Contact forces on a line: energy bounds for ABC with masses 1 : 1 : 1

Particles on a continuous line, at zero total momentum, have H = Σpᵢ²/2mᵢ − Σgᵢⱼ δ(xᵢ − xⱼ), with ħ = 1, masses m_A = 1, m_B = 1 and m_C = 1, and couplings g_AC = 3, g_BC = 2 and g_AB = 1, 2 or 5. Bound the bottom E of the spectrum of ABC, and test its stability.

Bounds given as decimals are rounded outwards (lower ones down, upper ones up), and decimal values of ε down. Percentages come from the printed numbers.

Pairs. If the kinetic energy is shared out as Σaᵢⱼpᵢⱼ², with pᵢⱼ conjugate to xᵢ − xⱼ, each attractive pair contributes at least −g²/4a. With μ the reduced mass, the naive a = 1/(4μ) drops the pairs' overall motion, and Hall and Post's a = (mᵢ + mⱼ)/(2μΣm) does not. Their optimized version also mixes spectators' momenta into each pᵢⱼ (particles are numbered alphabetically). Percentages are gaps to the best upper bound, relative to its size.
For g_AB = 1, the attractive pairs AB, AC and BC get a = (1/2, 1/2, 1/2) and E ≥ −1/2 − 9/2 − 2 = −7 (64%), or a = (2/3, 2/3, 2/3) and E ≥ −3/8 − 27/8 − 3/2 = −21/4 (23%). With p₁₂ = (p₁ − p₂)/2 + (3/22)p₃, p₁₃ = (p₁ − p₃)/2 − (1/14)p₂ and p₂₃ = (p₂ − p₃)/2 − (1/5)p₁, the shares can be a = (0.3739, 0.8888, 0.6852), rounded down, and E ≥ −4.660 (8.9%).
For g_AB = 2, the attractive pairs AB, AC and BC get a = (1/2, 1/2, 1/2) and E ≥ −2 − 9/2 − 2 = −17/2 (53%), or a = (2/3, 2/3, 2/3) and E ≥ −3/2 − 27/8 − 3/2 = −51/8 (15%). With p₁₂ = (p₁ − p₂)/2 + (1/10)p₃, p₁₃ = (p₁ − p₃)/2 and p₂₃ = (p₂ − p₃)/2 − (1/10)p₁, the shares can be a = (0.5859, 0.8125, 0.5859), rounded down, and E ≥ −6.183 (12%).
For g_AB = 5, the attractive pairs AB, AC and BC get a = (1/2, 1/2, 1/2) and E ≥ −25/2 − 9/2 − 2 = −19 (61%), or a = (2/3, 2/3, 2/3) and E ≥ −75/8 − 27/8 − 3/2 = −57/4 (21%). With p₁₂ = (p₁ − p₂)/2 + (1/22)p₃, p₁₃ = (p₁ − p₃)/2 + (3/16)p₂ and p₂₃ = (p₂ − p₃)/2 + (5/34)p₁, the shares can be a = (0.8835, 0.6343, 0.4372), rounded down, and E ≥ −12.91 (9.4%).

Orderings. Cut space into the orderings of the particles, and split each contact's g into shares y and y′ for the two orderings that meet there. In one ordering, give the particles numbers u that step up by y from left to right. Completing the squares |∂ᵢΨ + 2mᵢuᵢΨ|², with Σmu shifted to 0, absorbs those shares and leaves the energy ε = −2[Σmu² − (Σmu)²/Σm], so E ≥ min ε. One choice is y = g/2. Another is Barta's, 2mᵢuᵢ = −∂ᵢ ln ψ for ψ = exp(−Σκᵢⱼ|xᵢ − xⱼ|) with κ = μg, and then ε is ψ's local energy. Mirror images are counted together.
For g_AB = 1, κ = 1/2 (AB), 3/2 (AC) and 1 (BC).
ordering | ε for y = g/2 | 2mu from ψ | its ε
ABC | −7/3 | −2, −1/2, 5/2 | −21/4
ACB | −19/3 | −2, 1/2, 3/2 | −13/4
BAC | −13/3 | −3/2, −1, 5/2 | −19/4
Halving is limited by ACB, where u = (0, 3/2, 5/2) and E ≥ −2[17/2 − 4²/3] = −19/3 (48%). Barta's choice is limited by ABC, and gives E ≥ −21/4 (23%).
For g_AB = 2, κ = 1 (AB), 3/2 (AC) and 1 (BC).
ordering | ε for y = g/2 | 2mu from ψ | its ε
ABC | −4 | −5/2, 0, 5/2 | −25/4
ACB | −19/3 | −5/2, 1/2, 2 | −21/4
BAC | −19/3 | −2, −1/2, 5/2 | −21/4
Halving is limited by ACB, where u = (0, 3/2, 5/2) and E ≥ −2[17/2 − 4²/3] = −19/3 (14%). Barta's choice is limited by ABC, and gives E ≥ −25/4 (13%).
For g_AB = 5, κ = 5/2 (AB), 3/2 (AC) and 1 (BC).
ordering | ε for y = g/2 | 2mu from ψ | its ε
ABC | −13 | −4, 3/2, 5/2 | −49/4
ACB | −19/3 | −4, 1/2, 7/2 | −57/4
BAC | −49/3 | −7/2, 1, 5/2 | −39/4
Halving is limited by BAC, where u = (0, 5/2, 4) and E ≥ −2[89/4 − (13/2)²/3] = −49/3 (38%). Barta's choice is limited by ACB, and gives E ≥ −57/4 (21%).

Best shares. Maximizing min ε, with y + y′ ≥ g at each contact, is a convex problem, whose solution is rounded here. The last column compares its multipliers with the orderings' probabilities in the best one-term trial state, each rounded so that they add up to 1. For g_AB = 1:
ordering | y | ε | probability
ABC | 0.69, 1.35 | −4.307 | 0.287 / 0.262
ACB | 1.38, 0.65 | −4.299 | 0.364 / 0.394
BAC | 0.31, 1.62 | −4.297 | 0.349 / 0.344
So E ≥ −4.307, and with six decimals in y, E ≥ −4.301 (0.49%, 0.05 s).
For g_AB = 2:
ordering | y | ε | probability
ABC | 1.178, 1.178 | −5.551 | 0.308 / 0.296
ACB | 1.5, 0.822 | −5.545 | 0.346 / 0.352
BAC | 0.822, 1.5 | −5.545 | 0.346 / 0.352
So E ≥ −5.551, and with six decimals in y, E ≥ −5.5468 (0.083%, 0.01 s).
For g_AB = 5:
ordering | y | ε | probability
ABC | 2.62, 0.62 | −11.84 | 0.353 / 0.353
ACB | 2.04, 1.38 | −11.85 | 0.285 / 0.265
BAC | 2.38, 0.96 | −11.83 | 0.362 / 0.382
So E ≥ −11.85, and with six decimals in y, E ≥ −11.833 (0.28%, 0.01 s).

Upper bounds. The state exp(−Σ c × gap between neighbours) is continuous if each rate c depends only on the two groups that the gap separates, and an ordering then has weight Π1/c, as does its mirror image.
For g_AB = 1, ψ has c = 2 (A|BC), 3/2 (B|AC) and 5/2 (C|AB), and the weighted mean of its ε gives E ≤ −17/4. Rates (2.1, 1.6, 2.4) give −4.268, and a sum of six such terms gives −4.280 (0.9 s).
For g_AB = 2, ψ has c = 5/2 (A|BC), 2 (B|AC) and 5/2 (C|AB), and the weighted mean of its ε gives E ≤ −155/28. Rates (2.5, 2.1, 2.5) give −5.5387, and a sum of six such terms gives −5.5422 (0.7 s).
For g_AB = 5, ψ has c = 4 (A|BC), 7/2 (B|AC) and 5/2 (C|AB), and the weighted mean of its ε gives E ≤ −47/4. Rates (3.9, 3.6, 2.7) give −11.779, and a sum of six such terms gives −11.800 (1 s).

Result. The same method bounds the fragments, whose energies are the break-up thresholds. For g_AB = 1, −4.301 ≤ E ≤ −4.280. The thresholds obey E(AC) ≥ −9/4, E(BC) ≥ −1 and E(AB) ≥ −1/4, so ABC is stable by at least 2.0. For g_AB = 2, −5.5468 ≤ E ≤ −5.5422. The thresholds obey E(AC) ≥ −9/4, E(AB) ≥ −1 and E(BC) ≥ −1, so ABC is stable by at least 3.2. For g_AB = 5, −11.833 ≤ E ≤ −11.800. The thresholds obey E(AB) ≥ −25/4, E(AC) ≥ −9/4 and E(BC) ≥ −1, so ABC is stable by at least 5.5.